Ten quantum particles joined as a 5-clique with a tail of five: bounds from springs

Ten distinguishable particles of mass 1 move in the one-dimensional continuum at zero total momentum. They are bonded along 1–2, 1–3, 1–4, 1–5, 2–3, 2–4, 2–5, 3–4, 3–5, 4–5, 5–6, 6–7, 7–8, 8–9, 9–10, and H = Σpᵢ²/2mᵢ + Σ_bonds v(r), with ħ = 1. Bound the ground-state energy E for v = ln r and v = r.

Bounds are rounded outwards (lower ones down, upper ones up), and the constants in their formulas in the safe direction. Percentages come from the printed numbers.

If the kinetic energy is at least Σap², with each p conjugate to its bond, then E is at least the sum of the lowest levels e(a) of ap² + v. The naive split divides each particle's 1/2m equally among its bonds. Any springs kr²/2 on the bonds give a split that wastes nothing: if their ground state has ⟨r²⟩ = (1/2)D on a bond, then a = kD²/2 and p = Σₗ⟨rₗ·r⟩pₗ/⟨r²⟩ (optimized Hall–Post). In the tables D, a and e are rounded down in turn, and sums count each bond of a row. For k = 1 the normal modes' z = ω² solve (z − 5)³(z⁶ − 15z⁵ + 82z⁴ − 204z³ + 231z² − 101z + 10) = 0, and are 0.137, 0.711, 1.68, 2.77, 3.65, 5, 5, 5, 6.06, so Σω = ΣD ≈ 15.25.
bonds | naive a | D | a
1–2, 1–3, 1–4, 2–3, 2–4, 3–4 | 1/8 + 1/8 = 1/4 | 0.894427 | 0.399999
1–5, 2–5, 3–5, 4–5 | 1/8 + 1/10 = 9/40 | 0.872758 | 0.380853
5–6 | 1/10 + 1/4 = 7/20 | 1.192710 | 0.711278
6–7 | 1/4 + 1/4 = 1/2 | 1.270016 | 0.806470
7–8 | 1/4 + 1/4 = 1/2 | 1.280505 | 0.819846
8–9 | 1/4 + 1/4 = 1/2 | 1.293078 | 0.836025
9–10 | 1/4 + 1/2 = 3/4 | 1.358060 | 0.922163

For v = ln r, scaling gives e(a) ≥ −0.529838 + (ln a)/2. The best springs obey k ∝ 1/D, solved by iteration (0.1 s) and rounded.
bond | naive e | e at k = 1 | tuned k | D | a | e
1–2 (×6) | −1.2230 | −0.9880 | 0.98 | 0.90166 | 0.39836 | −0.9901
1–5 (×4) | −1.2757 | −1.0126 | 1 | 0.88283 | 0.38969 | −1.0011
5–6 | −1.0548 | −0.7002 | 0.57 | 1.54915 | 0.68396 | −0.7198
6–7 | −0.8765 | −0.6374 | 0.49 | 1.80264 | 0.79613 | −0.6439
7–8 | −0.8765 | −0.6292 | 0.48 | 1.84670 | 0.81847 | −0.6300
8–9 | −0.8765 | −0.6194 | 0.47 | 1.88905 | 0.83859 | −0.6179
9–10 | −0.6737 | −0.5704 | 0.42 | 2.08954 | 0.91689 | −0.5733
Summing over bonds gives E ≥ −16.7988 (naive), −13.1350 (k = 1) and −13.1299 (tuned k). Parabolas α + 5.13 kr²/2 that touch v lie above it, so envelope theory gives Σα + (1/2)Σω ≤ −17.8867 + 6.6257 × √5.13, and E ≤ −2.8798. A Gaussian with variances sD has ⟨H⟩ ≤ 1.6565/s + 7.5 ln s − 8.5807, so E ≤ −12.4071 at s = 0.221. Write it as exp(−ρ²/4s). Any function of this hyperradius ρ sees at most −0.73623∇² + 15 ln ρ − 24.195 in 9 dimensions, the operator that reproduces those terms, so E ≤ −12.5398.
Thus −13.1299 ≤ E ≤ −12.5398. Relative to ⟨T⟩ = 7.5, the three splits fall short by 57%, 7.9% and 7.9%, and the envelope misses by 129%. Tuning the springs closes under 1% of the gap left at k = 1.

For v = r, scaling gives e(a) ≥ 1.01879 a^(1/3). The best springs obey k ∝ 1/√D, solved by iteration (0.1 s) and rounded.
bond | naive e | e at k = 1 | tuned k | D | a | e
1–2 (×6) | 0.641 | 0.750650 | 0.99 | 0.898026 | 0.399193 | 0.750145
1–5 (×4) | 0.619 | 0.738477 | 1 | 0.876997 | 0.384561 | 0.740866
5–6 | 0.717 | 0.909419 | 0.82 | 1.307734 | 0.701168 | 0.905090
6–7 | 0.808 | 0.948303 | 0.78 | 1.434587 | 0.802635 | 0.946798
7–8 | 0.808 | 0.953517 | 0.78 | 1.450018 | 0.819995 | 0.953575
8–9 | 0.808 | 0.959749 | 0.77 | 1.473761 | 0.836209 | 0.959819
9–10 | 0.925 | 0.991639 | 0.75 | 1.567090 | 0.920914 | 0.991191
Summing over bonds gives E ≥ 10.388 (naive), 12.220435 (k = 1) and 12.220807 (tuned k). Parabolas α + 1.73 kr²/2 that touch v lie above it, so envelope theory gives Σα + (1/2)Σω ≤ 4.762 + 7.238 × √1.73, and E ≤ 14.283. A Gaussian with variances sD has ⟨H⟩ ≤ 1.8094/s + 12.322 √s, so E ≤ 12.286 at s = 0.442. Functions of its hyperradius see at most −0.80418∇² + 4.2228 ρ in 9 dimensions, so E ≤ 12.272.
Thus 12.220807 ≤ E ≤ 12.272. Relative to the best upper bound, the three splits fall short by 15%, 0.42% and 0.42%, and the envelope misses by 16%. Tuning the springs closes under 1% of the gap left at k = 1.